Raising a lower bound with T1 and T2 operators, a few at a time: 8 electrons in 6 orbitals of methyl vinyl ether with its O–C3–C4–H9 dihedral at 135°

Methyl vinyl ether (C₃H₆O, SMILES COC=C, with its heavy atoms numbered from the left), turned about its C3–C4 bond so that the dihedral O–C3–C4–H9 is 135° (from 180°). Bond lengths in Å: C3–C4 1.32; C4–H9 1.07. We keep 8 electrons in 6 delocalized RHF/6-31G orbitals, named by their main parts, and freeze the other 24. Filled in the mean field: 1 = sp(O), 2 = σ(C4–H9), 3 = p(O) + π(C3–C4), 4 = p(O) − π(C3–C4). Empty: 5 = π*(C3–C4), 6 = σ*(C4–H9).

Let a_p and b_p remove an up and a down electron from orbital p, and E_pq = a_p†a_q + b_p†b_q. Then H = Σ h_pq E_pq + ½ Σ (pq|rs) (E_pq E_rs − δ_qr E_ps) is defined by these rounded integrals, with h_pq = h_qp and (pq|rs) = (qp|rs) = (rs|pq). Any others are set to zero. That can drop small repulsion integrals. With that and the rounding, this H is only a model of the active space. Energies are in millihartree.
h11 = −3793, h22 = −2857, h33 = −3385, h44 = −2689, h55 = −2451, h66 = −1935, h12 = −98, h13 = −33, h14 = 78, h15 = −30, h16 = 7, h23 = 74, h24 = 12, h25 = −8, h26 = −238, h34 = −262, h35 = 157, h36 = −22, h45 = 86, h46 = 15, h56 = −48
(11|11) = 871, (11|22) = 201, (11|33) = 619, (11|44) = 322, (11|55) = 299, (11|66) = 191, (22|22) = 652, (22|33) = 224, (22|44) = 370, (22|55) = 385, (22|66) = 622, (33|33) = 611, (33|44) = 346, (33|55) = 345, (33|66) = 216, (44|44) = 411, (44|55) = 428, (44|66) = 368, (55|55) = 485, (55|66) = 386, (66|66) = 641
(12|12) = 15, (13|13) = 71, (14|14) = 21, (23|23) = 17, (24|24) = 24, (25|25) = 29, (26|26) = 149, (34|34) = 82, (35|35) = 46, (45|45) = 121, (46|46) = 16, (56|56) = 25
(11|12) = 73, (11|13) = 29, (11|14) = −48, (11|15) = 15, (11|23) = −49, (11|26) = 24, (11|34) = 152, (11|35) = −79, (11|45) = −85, (11|56) = 20, (22|12) = −52, (22|13) = −15, (22|23) = 61, (22|25) = 28, (22|34) = −56, (22|45) = 101, (22|46) = 15, (22|56) = −32, (33|12) = 44, (33|13) = 22, (33|14) = −22, (33|23) = −47, (33|26) = 26, (33|34) = 122, (33|35) = −51, (33|45) = −92, (33|56) = 23, (44|26) = 71, (44|34) = −28, (44|45) = 24, (55|25) = −21, (55|26) = 72, (55|34) = −52, (55|35) = 35, (55|36) = 17, (55|56) = 19, (66|12) = −49, (66|23) = 57, (66|25) = 29, (66|34) = −58, (66|45) = 104, (66|46) = 20, (66|56) = −32
(12|34) = 22, (12|45) = −23, (13|14) = 29, (13|15) = −20, (14|34) = −17, (16|26) = −17, (23|34) = −19, (23|45) = 30, (24|25) = 15, (24|56) = 18, (25|26) = −19, (25|46) = 17, (26|36) = 21, (26|45) = 39, (26|56) = 21, (34|35) = −45, (34|45) = −29, (35|45) = −29, (45|56) = −19

E₀ is the lowest energy of this finite-basis H for 8 electrons with total spin 0. ⟨H⟩ is linear in the moments γ_pq = ⟨E_pq⟩ and Γ(pq|rs) = ⟨E_pq E_rs⟩ − δ_qr γ_ps, the spin-free one- and two-electron reduced density matrices (RDMs). As H is real, we can take the state to be real, with γ_pq = γ_qp and Γ(pq|rs) = Γ(rs|pq) = Γ(qp|sr). Minimizing ⟨H⟩ over all values of the moments that meet a chosen set of necessary conditions is a semidefinite program, and gives a lower bound (the variational 2-RDM method, or bootstrap).

Our operators are the excitations E_pq, the triplet excitations M_pq = √6 b_p†a_q, the singlet pairs S_pq = b_q a_p + b_p a_q, the triplet pairs T_pq = √6 a_q a_p, the hole pairs S† and T†, and c_p = √2 a_p and c†. The square roots only clear fractions. Averaging a state over all directions of its spin leaves γ and Γ unchanged, so we always do so, for trial states too. Then γ and Γ determine the averages of our operators' products, through ⟨a_p†a_q⟩ = γ_pq/2, ⟨a_p†b_r†b_s a_q⟩ = [2Γ(pq|rs) + Γ(ps|rq)]/6 and ⟨a_p†a_r†a_s a_q⟩ = [Γ(pq|rs) − Γ(ps|rq)]/6, and the same with a and b exchanged.

The N-representability conditions that we impose are:
- Sum rules, two for the number of electrons and one for the total spin: Σ γ_pp = 8, Σ_r Γ(pq|rr) = 7γ_pq and Σ_r Γ(pr|rq) = −2γ_pq.
- The square O†O has ⟨O†O⟩ ≥ 0 for every real combination O of the operators in a chosen basis, so that their moment matrix ⟨A†B⟩ is positive semidefinite. It has a block for each type of operator, and the constant 1 counts as type E. Complete blocks give the P (S, T), Q (S†, T†) and G (E, M) conditions.

For a cubic operator O, the three-body terms cancel in the anticommutator {O†, O} = O†O + OO†, which we take as its square. So ⟨{O†, O}⟩ ≥ 0 is one more condition on the same moments (Erdahl). Cubic operators in the basis get blocks of their own, with entries ⟨{A†, B}⟩. The blocks Ec and Ma hold the products E_pq c_r (spin 1/2) and M_pq a_r (spin 3/2), and if complete they give the T2 condition. Sc and Ta hold S_pq c_r (spin 1/2) and T_pq a_r (spin 3/2), and give T1. Not all are independent, as S_pq c_r + S_qr c_p + S_rp c_q = 0.

This H is small enough to diagonalize, so we do that first. To make a trial state, we take the main kets of the exact lowest state, and optimize and round their amplitudes. This trial state, which we don't normalize, gives an upper bound. In its kets, pq creates the singlet pair a_p†b_q† + a_q†b_p†, and pp creates a_p†b_p†.
ψ = 1000|11 22 33 44⟩ − 191|11 22 33 55⟩ − 80|11 33 44 66⟩ − 67|11 22 33 46⟩ − 44|11 22 34 55⟩ − 34|11 22 44 55⟩ − 29|11 25 33 44⟩ + 24|11 22 36 44⟩ + 20|15 22 33 44⟩ − 17|11 33 44 55⟩ + 16|11 24 33 56⟩ + 16|11 33 55 66⟩ + 13|11 33 44 56⟩ + 11|11 22 35 44⟩ + 11|11 23 44 66⟩ + 10|11 24 33 55⟩ − 8|12 33 44 66⟩ − 7|11 26 33 44⟩ − 7|11 26 33 45⟩ + 5|11 22 33 45⟩ + 4|11 22 33 56⟩ + 4|11 24 33 66⟩ + 4|11 34 55 66⟩ − 4|16 22 33 44⟩ − 3|11 23 44 55⟩ + 3|11 44 55 66⟩ + 3|13 22 44 55⟩ − 3|14 22 33 55⟩ + 2|11 22 34 56⟩ + 2|11 22 34 66⟩ + 2|11 22 36 55⟩ + 2|11 22 46 55⟩ − 2|11 23 55 66⟩ − 2|11 25 33 66⟩ + 2|11 26 44 55⟩ + 2|12 33 55 66⟩ + 2|22 33 44 55⟩ + |11 23 45 66⟩ + |11 26 34 55⟩ − |11 26 35 44⟩ + |11 33 45 66⟩ − |11 35 44 66⟩ + |12 33 44 55⟩ − |15 22 33 46⟩ − |15 33 44 66⟩ + |16 22 33 55⟩ + |16 25 33 44⟩
Its energy is U ≈ −15087.594, and its correlation energy, counted from the determinant of its most occupied natural orbitals, is 43. The orbitals hold 2.00, 1.98, 1.99, 1.92, 0.08 and 0.03 electrons. By the gap we mean U minus the lower bound, and by a gain or loss a rise or fall of the lower bound. We also use E₀ to judge our progress and decide when to stop.

We start with every linear and quadratic operator in the basis. The bound is then −15089.028.

At each step we look for single operators or small groups that would rule out the current minimizer, and shortlist them, mainly by cheap estimates that use ψ. We try each candidate by solving again, and keep the one that raises the bound most per operator. Those that we show or work through are picked afterwards: the winner, and a sample that favours large gains and violations. Choices are made before rounding, and ties or very near ties are broken arbitrarily. Gains, losses and computed bounds follow from the rounded gaps, so a very small gain or loss shows as zero. Moments, matrix entries, weights and other diagnostics are each rounded from unrounded values, so they can disagree in the last digits, or show as zero when small. Numbers are computed in floating point unless they are called proved. Proved bounds are rounded outwards, and the windows between them come from the printed numbers, as do percentages. By the minimizer we mean the optimal moments, taken near their analytic centre if they aren't unique.

The dual solution is a certificate: it writes ⟨H⟩ as the bound plus nonnegative terms, such as weighted squares. A term's slack is its value in ψ, so the slacks add up to the gap and show where the bound, or ψ, falls short. In a tight certificate, an operator's square can therefore have a large weight only if the operator nearly annihilates ψ. A certificate's split into squares isn't unique, so squares that we quote in different places can come from different splits.

Step 1. The gap is 1.434. We try 20 candidates, and show 5.
Slack in each block or other part of the certificate, leaving out any that rounds to zero: E 0.67, M 0.35, S 0.07, S† 0.19, T† 0.15.
Terms with most slack, taking at most one from each block: the square of E22 + 0.93 E66 − 0.7 E56 − 1.75 + … with weight 123 has 0.39; the square of M22 − 0.73 M55 + 0.69 M26 − 0.68 M12 + … with weight 26 has 0.22; the square of T45† + 0.33 T15† + 0.27 T35† − 0.26 T34† + … with weight 88 has 0.11.
The off-diagonal moments that lower the minimizer's energy most, relative to ψ, are Γ(26|26) = −0.165 (−0.157 in ψ; coefficient 149 in ⟨H⟩, counting every term with this moment), Γ(45|45) = −0.368 (−0.361 in ψ; coefficient 121 in ⟨H⟩), Γ(26|45) = −0.067 (−0.058 in ψ; coefficient 78 in ⟨H⟩) and Γ(11|35) = 0.045 (0.041 in ψ; coefficient −158 in ⟨H⟩).
Gains from some candidates: M22a5, M24a6, M44a5, M54a5 and M54a6 → 0.105; M22a6, M34a6, M42a5, M44a6 and M52a6 → 0.152; M22a6, M42a5, M44a6, M52a6 and M54a5 → 0.135; M22a6, M42a5 and M52a6 → 0.072; S22c5, S23c6, S24c6, S55c2 and S66c2 → 0.137.
A larger group can help where its members can't. So when progress is slow, we may also add many of a block's operators at once, and repeatedly drop those that the certificate needs least. Of the groups along the way that are small enough for one step (never over 14) and keep over 15% of the gain that the pruning starts with, we take the one that gains most per operator. Blocks that are hardly violated or lack fewer than four operators are left out. A dash means that the operators added gain too little to be worth pruning, or that pruning left no such group. In blocks Ec, Ma and Sc the pruning starts from only 64 of the missing operators.
block | lowest eigenvalue if complete | missing operators | gain from all | group left by pruning | its gain | per operator
Ec | −0.014 | 216 | 1.393 | E11c2, E22c2, E24c5, E25c6, E26c2, E26c5, E26c6, E42c5, E45c2, E45c5, E46c2, E52c6, E55c6, E56c5 | 0.238 | 0.017
Ma | −0.013 | 90 | 1.322 | M24a6, M42a6, M44a5, M45a6, M53a4 | 0.522 | 0.104
Sc | −0.013 | 90 | 1.245 | S22c5, S24c6, S26c3, S33c5, S34c6, S44c1, S44c2, S44c5, S46c2 | 0.443 | 0.049
We keep M24a6, M42a6, M44a5, M45a6 and M53a4.

In tables, O combines the new operators, and perhaps some already in the basis, so that its square has a negative average at the minimizer.

Steps 2 to 8, showing only what we keep:
step | gap | add | O | ⟨{O†, O}⟩ | in ψ | gain
2 | 0.912 | M54a5 | M44a5 + 0.4 M54a5 − 0.13 M24a6 + 0.06 M45a6 − 0.04 M53a4 | −0.00058 | 0.0018 | 0.075
3 | 0.837 | M43a6 | M42a6 − 0.7 M44a5 + 0.24 M43a6 + 0.17 M24a6 − 0.07 M45a6 + 0.03 M53a4 | −0.00044 | 0.0016 | 0.039
4 | 0.798 | M22a6 | (no short one found with round coefficients and a sizeable violation) | – | – | 0.028
5 | 0.770 | M42a5, M52a6 | M22a6 − M52a6 + 0.5 M42a6 − 0.4 M42a5 | −0.0040 | 0.0051 | 0.049
6 | 0.721 | M62a6 | M42a6 − 0.25 M62a6 − 0.2 M22a6 + 0.1 M24a6 − 0.1 M52a6 − 0.02 M45a6 | −0.00089 | 0.0018 | 0.046
7 | 0.675 | M22a4 | M42a6 + 0.7 M22a4 + 0.4 M44a5 − 0.4 M52a6 − 0.2 M42a5 − 0.02 M53a4 | −0.00095 | 0.0017 | 0.032
8 | 0.643 | M32a3 | (no short one found with round coefficients and a sizeable violation) | – | – | 0.024

Step 9. The gap is 0.619. We try 31 candidates, and show 7.
Slack by part: E 0.20, M 0.08, S 0.02, S† 0.07, T† 0.10, Ma 0.15.
Terms with most slack: the square of M44a5 − 0.54 M42a6 + 0.26 M22a6 − 0.2 M52a6 + … with weight 121 has 0.09; the square of E26 + 0.13 E44 + 0.13 E55 + 0.12 E32 + … with weight 410 has 0.09; the square of T45† + 0.98 T26† + 0.34 T35† + 0.29 T36† + … with weight 44 has 0.07.
Off the diagonal, the energy is lowered most by Γ(33|45) = 0.0202 (0.0169 in ψ; coefficient −184 in ⟨H⟩), Γ(26|45) = −0.065 (−0.058 in ψ; coefficient 78 in ⟨H⟩), Γ(11|45) = 0.0208 (0.0176 in ψ; coefficient −170 in ⟨H⟩) and Γ(11|35) = 0.0429 (0.0412 in ψ; coefficient −158 in ⟨H⟩).
Gains from some candidates: M23a6 and M53a6 → 0.042; M34a5 → 0.007; M34a6 → 0.006; M34a6 and M44a6 → 0.036; M34a6, M44a6 and M55a6 → 0.042; M52a3 → 0.012; M53a6 → 0.021.
We again add many operators at once and prune them. In blocks Ec, Ma and Sc the pruning starts from only 64 of the missing operators.
block | lowest eigenvalue if complete | missing operators | gain from all | group left by pruning | its gain | per operator
Ec | −0.0047 | 216 | 0.578 | – | – | –
Ma | −0.0055 | 77 | 0.507 | M23a6, M25a6, M35a6, M51a2, M51a6, M52a3, M52a4, M52a5, M53a6, M54a6, M62a3 | 0.252 | 0.023
Sc | −0.0050 | 90 | 0.430 | – | – | –
We keep M23a6, M25a6, M35a6, M51a2, M51a6, M52a3, M52a4, M52a5, M53a6, M54a6 and M62a3.

Steps 10 to 12, showing only what we keep:
step | gap | add | O | ⟨{O†, O}⟩ | in ψ | gain
10 | 0.367 | M61a2 | (no short one found with round coefficients and a sizeable violation) | – | – | 0.038
11 | 0.329 | M62a4 | (no short one found with round coefficients and a sizeable violation) | – | – | 0.016
12 | 0.313 | M34a5 | (no short one found with round coefficients and a sizeable violation) | – | – | 0.015

Step 13. The gap is 0.298. We try 25 candidates, and show 4.
Slack by part: E 0.098, M 0.045, S 0.004, S† 0.044, T† 0.027, Ma 0.080.
Terms with most slack: the square of E26 − 0.15 E12 + 0.14 E45 + 0.12 E36 + … with weight 470 has 0.06; the square of M22a6 − 0.7 M52a5 + 0.6 M42a6 − 0.46 M52a6 + … with weight 46 has 0.028.
Gains from some candidates: M42a3 → 0.009; M43a5 → 0.007; M62a5 → 0.009; M65a6 → 0.009.
We again add many operators at once and prune them. In blocks Ec and Sc the pruning starts from only 64 of the missing operators.
block | lowest eigenvalue if complete | missing operators | gain from all | group left by pruning | its gain | per operator
Ec | −0.0022 | 216 | 0.257 | – | – | –
Ma | −0.0016 | 63 | 0.186 | M15a6, M55a6, M62a5 | 0.045 | 0.015
Sc | −0.0017 | 90 | 0.120 | S22c3, S22c4, S22c5, S22c6, S24c6, S25c6, S33c4, S44c2, S44c3, S55c3, S55c6, S66c2, S66c4, S66c5 | 0.017 | 0.0012
We keep M15a6, M55a6 and M62a5.

Step 14, showing only what we keep:
step | gap | add | O | ⟨{O†, O}⟩ | in ψ | gain
14 | 0.253 | M51a4 | (no short one found with round coefficients and a sizeable violation) | – | – | 0.012

Step 15. The gap is 0.241. We try 24 candidates, and show 5.
Gains from some candidates: M22a5 → 0.003; M24a5 → 0.005; M43a5 → 0.004; M64a5 → 0.004; M65a6 → 0.005.
We again add many operators at once and prune them. In blocks Ec and Sc the pruning starts from only 64 of the missing operators.
block | lowest eigenvalue if complete | missing operators | gain from all | group left by pruning | its gain | per operator
Ec | −0.0020 | 216 | 0.200 | – | – | –
Ma | −0.0014 | 59 | 0.129 | M43a5, M53a5, M63a4, M63a5, M63a6 | 0.032 | 0.0064
Sc | −0.0016 | 90 | 0.082 | – | – | –
We keep M43a5, M53a5, M63a4, M63a5 and M63a6.

Steps 16 to 18, showing only what we keep:
step | gap | add | O | ⟨{O†, O}⟩ | in ψ | gain
16 | 0.209 | M65a6 | (no short one found with round coefficients and a sizeable violation) | – | – | 0.006
17 | 0.203 | M32a5, M34a6, M44a6 | (no short one found with round coefficients and a sizeable violation) | – | – | 0.017
18 | 0.186 | M31a5 | (no short one found with round coefficients and a sizeable violation) | – | – | 0.006

Step 19. The gap is 0.180. We try 29 candidates, and show 1.
Terms with most slack: the square of E26 + 0.14 E45 + 0.14 E36 + 0.09 + … with weight 438 has 0.037; the square of M52a6 + 0.97 M44a5 + 0.56 M43a5 + 0.49 M54a5 + … with weight 46 has 0.021.
add | O | ⟨{O†, O}⟩ | in ψ | gain
M14a6 | (no short one found with round coefficients and a sizeable violation) | – | – | 0.005
We keep M14a6, which takes two electrons from p(O) − π(C3–C4) and σ*(C4–H9) and puts one into sp(O).

Step 20. The gap is 0.175. We try 26 candidates, and show 1.
add | O | ⟨{O†, O}⟩ | in ψ | gain
M24a5 | (no short one found with round coefficients and a sizeable violation) | – | – | 0.005
We keep M24a5, which takes two electrons from p(O) − π(C3–C4) and π*(C3–C4) and puts one into σ(C4–H9). To see why M24a5 and M25a6 go together, note that (M24a5)†|11 22 33 46⟩ = (M25a6)†|11 22 33 44⟩. These kets have amplitudes −67 and 1000 in ψ, so they cancel in the adjoint of M24a5 + 0.067 M25a6. Its square averages to 0.0031 in ψ, against 0.028 for M24a5 alone. The new certificate has M24a5 in the square of M22a6 + 0.83 M65a6 + 0.69 M52a5 − 0.6 M24a5 − 0.32 M44a5 + …, with weight 21, and its cross terms with M24a5 supply all of the coefficient 24 of γ24 in ⟨H⟩.

Step 21. The gap is 0.170. We try 33 candidates, and show 1.
add | O | ⟨{O†, O}⟩ | in ψ | gain
M21a6 | (no short one found with round coefficients and a sizeable violation) | – | – | 0.005
We keep M21a6, which takes two electrons from sp(O) and σ*(C4–H9) and puts one into σ(C4–H9). Note that M21a6|11 33 44 66⟩ = −M61a2|11 22 33 44⟩. These kets have amplitudes −80 and 1000 in ψ, so they cancel in M21a6 − 0.08 M61a2. Its square averages to 0.0058 in ψ, against 0.043 for M21a6 alone. The new certificate has M21a6 in the square of M52a6 + 0.82 M54a5 + 0.8 M43a5 − 0.32 M21a6 + …, with weight 41.

Step 22. The gap is 0.165. We try 29 candidates, and show 1.
add | O | ⟨{O†, O}⟩ | in ψ | gain
M33a5 | (no short one found with round coefficients and a sizeable violation) | – | – | 0.006
We keep M33a5, which takes two electrons from p(O) + π(C3–C4) and π*(C3–C4) and puts one into p(O) + π(C3–C4).

Step 23. The gap is 0.159. We try 37 candidates.
As a check, we then solve for each operator not yet in block Ma, with these gains: M11a2 → 0.000; M11a3 → 0.001; M11a4 → 0.001; M11a5 → 0.001; M11a6 → 0.000; M12a3 → 0.000; M12a4 → 0.000; M12a5 → 0.001; M12a6 → 0.002; M13a4 → 0.002; M13a5 → 0.000; M13a6 → 0.000; M14a5 → 0.000; M21a2 → 0.000; M21a3 → 0.000; M21a4 → 0.001; M21a5 → 0.001; M22a3 → 0.002; M22a5 → 0.001; M23a4 → 0.002; M23a5 → 0.000; M31a2 → 0.001; M31a3 → 0.003; M31a4 → 0.004; M31a6 → 0.001; M32a4 → 0.002; M32a6 → 0.001; M33a4 → 0.003; M33a6 → 0.000; M41a2 → 0.000; M41a3 → 0.003; M41a4 → 0.003; M41a5 → 0.000; M41a6 → 0.002; M42a3 → 0.001; M42a4 → 0.000; M43a4 → 0.002; M51a3 → 0.000; M51a5 → 0.000; M61a3 → 0.001; M61a4 → 0.001; M61a5 → 0.000; M61a6 → 0.001; M64a5 → 0.003; M64a6 → 0.003.
The best of these is also the best of our candidates. We keep M31a4, which takes two electrons from sp(O) and p(O) − π(C3–C4) and puts one into p(O) + π(C3–C4). Since M31a4 puts an electron into the nearly full p(O) + π(C3–C4), and its adjoint puts an electron into the nearly full sp(O), both nearly annihilate ψ, and its square averages to only 0.011 there.

Step 24. The gap is 0.155. We try 32 candidates, and show 1.
add | O | ⟨{O†, O}⟩ | in ψ | gain
M33a4 | (no short one found with round coefficients and a sizeable violation) | – | – | 0.003
We keep M33a4, which takes two electrons from p(O) + π(C3–C4) and p(O) − π(C3–C4) and puts one into p(O) + π(C3–C4). The new certificate has M33a4 in the square of M52a6 + 0.9 M44a5 − 0.9 M42a6 − 0.43 M33a4 + …, with weight 27.

Step 25. The gap is 0.152. We try 31 candidates, and show 1.
Slack by part: E 0.042, M 0.010, S 0.003, S† 0.032, T† 0.008, Ma 0.057.
add | O | ⟨{O†, O}⟩ | in ψ | gain
M43a4 | (no short one found with round coefficients and a sizeable violation) | – | – | 0.003
We keep M43a4, which takes two electrons from p(O) + π(C3–C4) and p(O) − π(C3–C4) and puts one into p(O) − π(C3–C4).

Step 26. The gap is 0.149. We try 30 candidates, and show 1.
add | O | ⟨{O†, O}⟩ | in ψ | gain
M42a3 | (no short one found with round coefficients and a sizeable violation) | – | – | 0.002
We keep M42a3, which takes two electrons from σ(C4–H9) and p(O) + π(C3–C4) and puts one into p(O) − π(C3–C4).

Step 27. The gap is 0.147. We try 36 candidates, and show 1.
add | O | ⟨{O†, O}⟩ | in ψ | gain
M61a3 | (no short one found with round coefficients and a sizeable violation) | – | – | 0.003
We keep M61a3, which takes two electrons from sp(O) and p(O) + π(C3–C4) and puts one into σ*(C4–H9).

Step 28. The gap is 0.144. We try 37 candidates, and show 1.
add | O | ⟨{O†, O}⟩ | in ψ | gain
M32a6 | (no short one found with round coefficients and a sizeable violation) | – | – | 0.002
We keep M32a6, which takes two electrons from σ(C4–H9) and σ*(C4–H9) and puts one into p(O) + π(C3–C4). Since M32a6 puts an electron into the nearly full p(O) + π(C3–C4), and its adjoint puts an electron into the nearly full σ(C4–H9), both nearly annihilate ψ, and its square averages to only 0.0094 there.

Step 29. The gap is 0.142. We try 34 candidates, and show 4.
Gains from some candidates: M12a5, M21a5, M22a5, M23a4 and M64a5 → 0.009; M23a4 → 0.001; M23a5, M31a6, M33a6 and M41a6 → 0.005; M42a4 → 0.001.
We again add many operators at once and prune them. In blocks Ec and Sc the pruning starts from only 64 of the missing operators.
block | lowest eigenvalue if complete | missing operators | gain from all | group left by pruning | its gain | per operator
Ec | −0.0010 | 216 | 0.101 | – | – | –
Ma | −0.00025 | 39 | 0.030 | M12a5, M21a5, M22a5, M23a5, M42a4, M64a5, M64a6 | 0.015 | 0.0021
Sc | −0.00036 | 90 | 0.018 | – | – | –
We keep M12a5, M21a5, M22a5, M23a5, M42a4, M64a5 and M64a6.
Along the way we also measured M64a5 and M64a6 together. They would have gained slightly more per operator than our choice, but we passed them over for gaining too little in all.

At steps 4, 17 and 24 we also tried adding many operators at once and pruning them, but got no better small group. With 58 operators added, the bound is −15087.721 and the gap is 0.127. We stop here to keep the program small.

Gains from completing one block: Ec → 0.086; Ma → 0.015; Sc → 0.011; Ta → 0.000.
Completing every cubic block would leave a gap of 0.040.

Call an orbital full if it holds over 1.5 electrons in ψ, empty if under 0.5, and otherwise half-full. This is what the bound loses when a whole class of operators is taken out of the basis, leaving aside the constant and any linear operators:
block | takes electrons from | puts them into | operators | loss
Ma | empty, full | full | 22 | 0.263
Ma | empty, empty | full | 4 | 0.034
Ma | full, full | full | 7 | 0.030
Ma | full, full | empty | 10 | 0.113
Ma | empty, full | empty | 13 | 0.258
Ma | empty, empty | empty | 2 | 0.009

The sum-of-squares certificate for the conditions that we chose, rounded to rational numbers and verified in exact arithmetic, proves E₀ ≥ −15087.722. These are some of its main squares:
weight | operator | slack
112 | M22a6 − 0.65 M44a5 + 0.6 M44a6 + 0.37 M65a6 + … | 0.008
89 | M52a6 − 0.29 M64a6 − 0.25 M42a6 − 0.23 M52a5 + … | 0.008
52 | M55a6 − 0.28 M54a5 + 0.26 M42a6 + 0.25 M33a5 + … | 0.003
46 | M43a5 + 0.76 M62a6 + 0.65 M22a5 + 0.58 M33a4 + … | 0.012
29 | M44a5 − 0.61 M22a5 − 0.58 M65a6 − 0.54 M42a6 + … | 0.011
21 | M52a5 + 0.42 M65a6 − 0.36 M24a5 + 0.29 M64a6 + … | 0.004

With the trial state, we have proved −15087.722 ≤ E₀ ≤ −15087.594, a window of 0.128, or 0.30% of ψ's correlation energy. Our earlier diagonalization gave E₀ ≈ −15087.631, so the lower bound is off by 0.091 and the upper by 0.037.